A ring of 20 squares around 1/6 of a flux quantum

A B C D E F
G ○ H I J ·
K L M N O ·
P Q R S T ·

A flux f = 1/6 threads the hole ○, and the lettered unit squares are field-free, with Neumann walls. Bound the lowest eigenvalue λ₁ of the continuum magnetic Laplacian.

Bounds, including those on the difference between two levels, are rounded outwards (lower ones down, upper ones up). Gaps and that difference come from the printed bounds.

For an upper bound, let ψ have constant modulus, and let its phase change only across the strips from the hole to the outside: B and G of length 1; LQ of length 2; HIJ of length 3. They add like resistors, to Σ1/length = 17/6, so λ₁ ≤ (π/3)²/(20×17/6) ≤ 0.0194.

From below, split ψ into its means on the squares and a remainder, which costs at least π². That gives 1/λ₁ ≤ 1/a + 1/π², where a is the lowest level of the squares' graph Laplacian, with the phase π/3 on KL and PQ. Less 0.00828, that matrix has these Gaussian pivots:

square | neighbours | diagonal | pivot
A | B G | 1.99172 | 1.992
B | A C | 1.99172 | 1.490
C | B D H | 2.99172 | 2.320
D | C E I | 2.99172 | 2.561
E | D F J | 2.99172 | 2.601
F | E | 0.99172 | 0.607
G | A K | 1.99172 | 1.261
H | C I M | 2.99172 | 2.446
I | D H J N | 3.99172 | 2.894
J | E I O | 2.99172 | 1.772
K | G L P | 2.99172 | 2.181
L | K M Q | 2.99172 | 2.533
M | H L N R | 3.99172 | 3.040
N | I M O S | 3.99172 | 3.015
O | J N T | 2.99172 | 1.838
P | K Q | 1.99172 | 1.427
Q | L P R | 2.99172 | 1.487
R | M Q S | 2.99172 | 1.525
S | N R T | 2.99172 | 1.432
T | O S | 1.99172 | 0.00013

All 20 are positive, so a > 0.00828 and λ₁ ≥ 0.00827. On Crouzeix–Raviart triangles of diameter h:

h | edges | Liu's bound | linear Ritz | gap/Ritz | time
1 | 132 | 0.0090 | 0.0115 | 22% | 10 ms
1/2 | 504 | 0.00966 | 0.01063 | 9.1% | 30 ms
1/4 | 1968 | 0.00993 | 0.01032 | 3.8% | 50 ms
1/8 | 7776 | 0.01004 | 0.01020 | 1.6% | 0.3 s

Given Liu's bound on a higher level, Lehmann–Goerisch with quartic elements encloses two.

f | graph bound | given | λ₁ | λ₂ | strips' bound
1/12 | 0.00211 | λ₃ ≥ 0.488 | 0.002598 to 0.002599 | 0.3002 to 0.3004 | π²/2040 ≤ 0.00484
1/6 | 0.00827 | λ₃ ≥ 0.499 | 0.01011 to 0.01012 | 0.2824 to 0.2825 | π²/510 ≤ 0.0194
1/4 | 0.0176 | λ₃ ≥ 0.511 | 0.02160 to 0.02162 | 0.2585 to 0.2586 | 3π²/680 ≤ 0.0436
1/3 | 0.0288 | λ₃ ≥ 0.522 | 0.03512 to 0.03513 | 0.2341 to 0.2342 | 2π²/255 ≤ 0.0775
5/12 | 0.0387 | λ₃ ≥ 0.53 | 0.04701 to 0.04702 | 0.2148 to 0.2150 | 5π²/408 ≤ 0.121
1/2 | 0.0429 | λ₃ ≥ 0.532 | 0.05200 to 0.05201 | 0.2073 to 0.2074 | 3π²/170 ≤ 0.175

At f = 1/2 they avoid crossing by 0.155 to 0.156, and the lower quartic state has these probabilities, in percent and uncertified:

0.1 1.2 3.9 6.0 7.4 8.1
0.5   ○ 5.0 6.4 7.3   ·
2.4 3.9 5.5 6.7 7.4   ·
3.6 4.5 5.7 6.9 7.5   ·